Certifying the spin gap of a Möbius ladder with 3 rungs in the Hubbard model

The six sites have one orbital each, and the nine bonds are 1–2–3–4–5–6, 1–4, 1–6, 2–5 and 3–6. The Hamiltonian is H = −t Σ hᵢⱼ + U Σ nᵢ↑nᵢ↓, where hᵢⱼ = Σσ (c†ᵢσ cⱼσ + h.c.) hops along a bond. Here t = 1 and U = 1, so energies are in units of t.

For six electrons in this finite lattice model, E(S) is the lowest energy with total spin S. Which spin lies lowest, and by how much?

Bounds are rounded outwards (lower ones down, upper ones up, after a tiny safety margin that can shift even round values). Gaps and percentages come from the rounded numbers.

The one-electron levels are ±3 and 0 (four times), so six free electrons leave an open shell, with four in the four orbitals at 0. Sites 1, 3 and 5 form one sublattice, against three in the other, so Lieb's theorem gives S = 0, but not the size of the gap.

S | multiplets | free electrons | E(S) ≤ (numerical eigenvector)
0 | 175 | −6.00 | −5.2388
1 | 189 | −6.00 | −5.2226
2 | 35 | −6.00 | −5.1896
3 | 1 | 0.00 | 0.0001

The trial states suggest Δ = E(1) − E(0) ≈ 0.0162, but a positive lower bound on Δ needs a lower bound on E(1) above −5.2388. We minimize ⟨H⟩ over moments for which ⟨A†B⟩ is a positive semidefinite matrix, and verify the dual solution in interval arithmetic. The sector enters as ⟨A†Z⟩ = 0 for Z = Σnᵢ − 6 and the total Sᶻ − S and S⁺, which annihilate a multiplet's top state. Moments are averaged over particle–hole conjugation and the 72 permutations of the sites that preserve H. Rung 0 draws A and B from 1, cᵢσ, nᵢ, nᵢ↑nᵢ↓, cᵢ↑cᵢ↓ and the spins Sᵢ, and each later rung adds a family, all together with adjoints, spin-rotated images and i ↔ j.

rung | added | moments | seconds | E(0) ≥ | E(1) ≥ | Δ ≥ | Δ ≤
0 | – | 10 and 16 | 0.05 | −6.0001 | −6.0001 | −0.7613 | 0.7775
1 | nᵢ↓cᵢ↑ on the 6 sites | 12 and 20 | 0.06 | −5.5208 | −5.4952 | −0.2564 | 0.2982
2 | Sᶻᵢcⱼ↑ + S⁻ᵢcⱼ↓ on the 9 bonds | 16 and 30 | 0.07 | −5.2666 | −5.2612 | −0.0224 | 0.0440
3 | Sᶻᵢcₖ↑ + S⁻ᵢcₖ↓ on the 6 pairs i, k two bonds apart | 20 and 41 | 0.08 | −5.2612 | −5.2484 | −0.0096 | 0.0386
4 | nᵢcⱼ↑ on the 9 bonds | 26 and 54 | 0.1 | −5.2605 | −5.2473 | −0.0085 | 0.0379
5 | c†ⱼ↓cᵢ↑cᵢ↓ on the 9 bonds | 33 and 68 | 0.2 | −5.2585 | −5.2456 | −0.0068 | 0.0359
6 | c†c and cc on all 15 pairs (the D, Q and G conditions) | 38 and 77 | 0.3 | −5.2390 | −5.2228 | 0.0160 | 0.0164

Rung 6 is the first to prove Δ > 0, and the last bracket is 2.5% as wide as the expected gap. For the other spins, rung 1 without the condition on S⁺ gives E(S) ≥ −5.1926 for all S ≥ 2. So the ground state is a singlet, and these bounds put every other spin at least 0.0160 higher. Here the sectors are small enough for verified Cholesky factorizations of H − E. With the numerical eigenvectors they give −5.2389 ≤ E(0) ≤ −5.2388 and −5.2227 ≤ E(1) ≤ −5.2226, so 0.0161 ≤ Δ ≤ 0.0163. The differences of each rung's two lower bounds, 0.0256, 0.0054, 0.0128, 0.0132, 0.0129 and 0.0162 from rung 1 on, are only estimates. At rung 6, a rotation-invariant mixture with only ⟨S²⟩ ≥ 2 has 38 moments and gives E(1) ≥ −5.2244, a loss of 0.0016. Keeping Sᶻ = 1 but dropping the condition on S⁺ gives −5.2229, a loss of 0.0001.

Some uncertified moments at rung 6, beside the symmetry-averaged trial states', are:

moment | S = 0, optimum | S = 0, trial | S = 1, optimum | S = 1, trial
⟨Sᶻ₁⟩ | 0.000 | 0.000 | 0.167 | 0.167
⟨h₁₂⟩ | 0.659 | 0.659 | 0.661 | 0.661
electrons per orbital at −3.000 | 1.989 | 1.989 | 1.991 | 1.991
electrons per orbital at 0.000 | 1.000 | 1.000 | 1.000 | 1.000
electrons per orbital at 3.000 | 0.011 | 0.011 | 0.009 | 0.009

For other values of U the first rungs give these lower bounds on Δ.

U | E(0) ≤ | E(1) ≤ | difference | rung 1 | rung 2 | rung 3 | rung 4 | rung 5 | rung 6
−8 | −26.449 | −20.367 | 6.082 | 5.295 | 5.365 | 5.479 | 5.598 | 5.706 | 5.913
−2 | −10.605 | −9.240 | 1.365 | 0.875 | 0.922 | 1.000 | 1.072 | 1.169 | 1.323
2 | −4.605 | −4.551 | 0.054 | −0.413 | −0.017 | 0.011 | 0.013 | 0.016 | 0.053
4 | −3.634 | −3.491 | 0.143 | −0.523 | 0.026 | 0.082 | 0.086 | 0.089 | 0.138
8 | −2.449 | −2.222 | 0.227 | −0.426 | 0.085 | 0.172 | 0.175 | 0.179 | 0.222
16 | −1.407 | −1.211 | 0.196 | −0.201 | 0.086 | 0.169 | 0.170 | 0.171 | 0.194